Model of an ion on its first red and second blue sidebands: which of two sectors lies lower

A doublet (σz = ±1, σ₊ = σ₋† = |↑⟩⟨↓|) couples to an untruncated oscillator a. In units of a's quantum,
H = a†a + 0.5σz + (aσ₊ + a†σ₋) + 0.6(a†²σ₊ + a²σ₋).
E₁ is the lowest energy among the states that H connects to |0,↓⟩ (no quanta), and E₂ the same for |0,↑⟩. Enclose E₂ − E₁.

Bounds, which may include a small safety margin, are rounded outwards (lower ones down, upper ones up), and pivots are rounded down. Gaps come from the printed numbers.

First sector. aσ₊ annihilates |0,↓⟩, and a†²σ₊ and a†σ₋ alternately generate |0,↓⟩, |2,↑⟩, |3,↓⟩, |5,↑⟩, |6,↓⟩, …. In this chain d(n) = ⟨n|H|n⟩ and β(n) = ⟨n−1|H|n⟩², counting sites from 0.
|3j,↓⟩: d(2j) = 3j − 0.5, β(2j) = 3j.
|3j+2,↑⟩: d(2j+1) = (3j+2) + 0.5 = 3j + 2.5, β(2j+1) = 0.36(3j+2)(3j+1).
Thus d = −0.5, 2.5, 2.5, 5.5, 5.5, 8.5, 8.5, 11.5, … and β = 0, 0.72, 3, 7.2, 6, 20.16, 9, 39.6, ….

Second sector. a²σ₋ annihilates |0,↑⟩, and a†σ₋ and a†²σ₊ alternately generate |0,↑⟩, |1,↓⟩, |3,↑⟩, |4,↓⟩, |6,↑⟩, ….
|3j,↑⟩: d(2j) = 3j + 0.5, β(2j) = 0.36(3j)(3j−1).
|3j+1,↓⟩: d(2j+1) = (3j+1) − 0.5 = 3j + 0.5, β(2j+1) = 3j+1.
Thus d = 0.5, 0.5, 3.5, 3.5, 6.5, 6.5, 9.5, 9.5, … and β = 0, 1, 2.16, 4, 10.8, 7, 25.92, 10, ….

In the second sector, ψ = (35, −50, 25, −19, 11, −6, 4, −2, 1) has Σψ² = 4889 and Σdψ² = 612.5 + 1250 + 2187.5 + 1263.5 + 786.5 + 234 + 152 + 38 + 12.5 = 6536.5, and the links subtract 2(1750√1 + 1250√2.16 + 475√4 + 209√10.8 + 66√7 + 24√25.92 + 8√10 + 2√47.52) ≥ 11119.7, so ⟨H⟩ ≤ (6536.5 − 11119.7)/4889 ≤ −0.937. For any weight q > 0, a link can lower the energy by at most qψ(n)² + (β/q)ψ(n−1)², by a completed square. So H ≥ diag R, with R(n) = d(n) − q(n) − β(n+1)/q(n+1) and q(0) = 0. In the first sector, q(2j) = 0.5(3j) and q(2j+1) = 0.9(3j+2) give
R(2j) = 3j − 0.5 − 0.5(3j) − 0.4(3j+1) = 0.3j − 0.9,
R(2j+1) = 3j + 2.5 − 0.9(3j+2) − 2 = 0.3j − 1.3.
Beyond site 7, R(n) ≥ R(9) = −0.1 ≥ x = −0.897, so there the pivots of H − x, eliminated inwards by p(n) = d(n) − x − β(n+1)/p(n+1), are at least q(n). From q(8) = 6, rounding down:
p(7): 12.397 − 12/6 → 10.397
p(6): 9.397 − 39.6/10.397 → 5.588
p(5): 9.397 − 9/5.588 → 7.786
p(4): 6.397 − 20.16/7.786 → 3.807
p(3): 6.397 − 6/3.807 → 4.82
p(2): 3.397 − 7.2/4.82 → 1.903
p(1): 3.397 − 3/1.903 → 1.82
p(0): 0.397 − 0.72/1.82 → 0.001
All are positive, so E₁ ≥ −0.897 > −0.937 ≥ E₂.

Conversely, for E₁, ψ = (50, −23, 21, −12, 7, −4, 2, −1) has Σψ² = 3684 and Σdψ² = −1250 + 1322.5 + 1102.5 + 792 + 269.5 + 136 + 34 + 11.5 = 2418, and the links subtract 2(1150√0.72 + 483√3 + 252√7.2 + 84√6 + 28√20.16 + 8√9 + 2√39.6) ≥ 5713.2, so ⟨H⟩ ≤ (2418 − 5713.2)/3684 ≤ −0.894. For E₂, q(2j) = 0.9(3j) and q(2j+1) = 0.5(3j+1) give
R(2j) = 3j + 0.5 − 0.9(3j) − 2 = 0.3j − 1.5,
R(2j+1) = 3j + 0.5 − 0.5(3j+1) − 0.4(3j+2) = 0.3j − 0.8.
Beyond site 8, R(n) ≥ R(10) = 0 ≥ x = −0.94, and from q(9) = 6.5:
p(8): 13.44 − 13/6.5 → 11.44
p(7): 10.44 − 47.52/11.44 → 6.286
p(6): 10.44 − 10/6.286 → 8.849
p(5): 7.44 − 25.92/8.849 → 4.51
p(4): 7.44 − 7/4.51 → 5.887
p(3): 4.44 − 10.8/5.887 → 2.605
p(2): 4.44 − 4/2.605 → 2.904
p(1): 1.44 − 2.16/2.904 → 0.696
p(0): 1.44 − 1/0.696 → 0.003
Hence 0.04 ≤ E₁ − E₂ ≤ −0.894 + 0.94 = 0.046.

With more digits, and the two gaps' sum relative to the splitting of about 0.0432:
last site kept | E₁ | E₂ | both gaps/splitting | decided | time
1 | [−1.00, −0.72] | [−1.20, −0.49] | 23 | no | 5 ms
3 | [−0.916, −0.858] | [−0.954, −0.861] | 3.5 | no | 7 ms
6 | [−0.8963, −0.8930] | [−0.9403, −0.9357] | 0.18 | yes | 5 ms
9 | [−0.895702, −0.895643] | [−0.93890, −0.93875] | 0.0048 | yes | 7 ms
12 | [−0.8956868, −0.8956855] | [−0.9388735, −0.9388720] | 6.5e-5 | yes | 8 ms
So −0.0431880 ≤ E₂ − E₁ ≤ −0.0431852 from the last row, against 1 without the coupling. Comparing only the upper bounds gives the wrong order when the chains are cut after site 1. The last row's upper states have ⟨a†a⟩ ≈ 0.995 and ⟨σz⟩ ≈ −0.621, against ⟨a†a⟩ ≈ 1.45 and ⟨σz⟩ ≈ −0.192 (uncertified).

With the couplings scaled by λ:
λ | E₂ − E₁
0.25 | [0.743, 0.744]
0.5 | [0.475, 0.476]
0.75 | [0.201, 0.202]
1 | [−0.0432, −0.0431]
1.25 | [−0.0226, −0.0225]
1.5 | [−0.0000000001, 0.0000000001]
Both levels are continuous in λ, so they cross between λ = 0.75 and 1.